Testing a local energy checked on a grid for a three-term power-law potential in three dimensions

(a) A particle in three dimensions has H = −∇² + V with V = 9r² + r + 8/r² (ħ²/2m = 1). E₀ is its lowest energy with angular momentum ℓ = 3. Writing ψ = r³Yf(r), with Y a spherical harmonic, makes f a radial function in 9 dimensions, with ∇²f = f″ + 8f′/r and weight r⁸. Let C be the least value of Hξ/ξ at r = 1, 2 and 3, where ξ > 0 stands for f and has −ξ′/ξ = 5r/2 + 1/(2r). Prove or refute the claim E₀ ≥ C.
(b) As in (a), with V = 9r² + 9r + 8/r² and −ξ′/ξ = 3r.

Bounds are rounded outwards (lower ones down, upper ones up). Gaps and percentages come from the rounded numbers as printed.

(a) The local energy is 9r² + r + 8/r² + (45/2 + 7/(2r²)) − (25r²/4 + 5/2 + 1/(4r²)) = 11r²/4 + r + 20 + 45/(4r²), with the values
  r = 1: 11/4 + 1 + 20 + 45/4 = 35
  r = 2: 11 + 2 + 20 + 45/16 = 573/16
  r = 3: 99/4 + 3 + 20 + 5/4 = 49
so C = 35. But at r = 3/2 it is 99/16 + 3/2 + 20 + 5 = 523/16, which is lower, so Barta's inequality with ξ does not give C.

The state f = r e^(−a²r²/2) has ⟨rⁿ⁺²⟩/⟨rⁿ⟩ = (n + 11)/(2a²) and ⟨r⟩ = 256/(63√π·a), and kinetic energy 67a²/18. So ⟨H⟩ = 67a²/18 + 99/(2a²) + 256/(63√π·a) + 16a²/9, which has a minimum near a = 1.75, and a = 5/3 gives E₀ ≤ 1675/162 + 891/50 + 256/(105√π) + 400/81 < 34.474. That is less than C, so the claim is false.

A valid lower bound. For real W(r), integrating ‖f′ + Wf‖² by parts gives H = A†A + U, with A = d/dr + W and U = V + div W − W², where div W = W′ + 8W/r (it is enough to treat f that vanish near r = 0). As A†A ≥ 0, E₀ ≥ inf U, and a number lies under U if the difference can be written with no negative term. With W = kr + b + a/r, U = (9 − k²)r² + (1 − 2bk)r − 2ak − b² + 9k + (8b − 2ab)/r + (−a² + 7a + 8)/r², and inf U is largest near a = −1.00, b = 0.0824 and k = 3.00. For W = 3r + 3/40 − 1/r,
  div W = 27 + 3/(5r) − 7/r² and W² = 9r² + 9r/20 − 9591/1600 − 3/(20r) + 1/r²
  U = 11r/20 + 52791/1600 + 3/(4r)
  r(U − 1371/40) = 11r²/20 − 2049r/1600 + 3/4 = (11/20)(r − 7/6)² + 13r/4800 + 1/720 ≥ 0
so E₀ ≥ 1371/40 = 34.275.

So 34.275 ≤ E₀ ≤ 34.474, a gap of 1.2% of the height above the bottom of the well (16.4). Numerically (uncertified) E₀ ≈ 34.3170. On the same scale the lower bound misses it by 0.26%, and the upper by 0.96%. C = 35 lies above the numerical E₀ by 4.2% of that scale.

(b) The local energy is 9r² + 9r + 8/r² + 27 − 9r² = 9r + 27 + 8/r², with the values
  r = 1: 9 + 27 + 8 = 44
  r = 2: 18 + 27 + 2 = 47
  r = 3: 27 + 27 + 8/9 = 494/9
so C = 44. But at r = 4/3 it is 12 + 27 + 9/2 = 87/2, which is lower, so Barta's inequality with ξ does not give C.

With W = kr + b + a/r, U = (9 − k²)r² + (9 − 2bk)r − 2ak − b² + 9k + (8b − 2ab)/r + (−a² + 7a + 8)/r², and inf U is largest near a = −1.00, b = 0.684 and k = 3.00. For W = 3r + 2/3 − 1/r,
  div W = 27 + 16/(3r) − 7/r² and W² = 9r² + 4r − 50/9 − 4/(3r) + 1/r²
  U = 5r + 293/9 + 20/(3r)
  r(U − 529/12) = 5r² − 415r/36 + 20/3 = 5(r − 83/72)² + 115/5184 ≥ 0
so E₀ ≥ 529/12 > 44.0833. That exceeds C, so the claim is true here.

Upper bound. The mean energy of any trial state is at least E₀. The state f = r e^(−a²r²/2) has ⟨rⁿ⁺²⟩/⟨rⁿ⟩ = (n + 11)/(2a²) and ⟨r⟩ = 256/(63√π·a), and kinetic energy 67a²/18. So ⟨H⟩ = 67a²/18 + 99/(2a²) + 256/(7√π·a) + 16a²/9, which has a minimum near a = 1.88, and a = 15/8 gives E₀ ≤ 1675/128 + 352/25 + 2048/(105√π) + 25/4 < 44.4204.

So 44.0833 ≤ E₀ ≤ 44.4204, a gap of 1.8% of the height above the bottom of the well (19.2). Numerically (uncertified) E₀ ≈ 44.41534. On the same scale the lower bound misses it by 1.7%, and the upper by 0.026%. C = 44 lies below the numerical E₀ by 2.2% of that scale.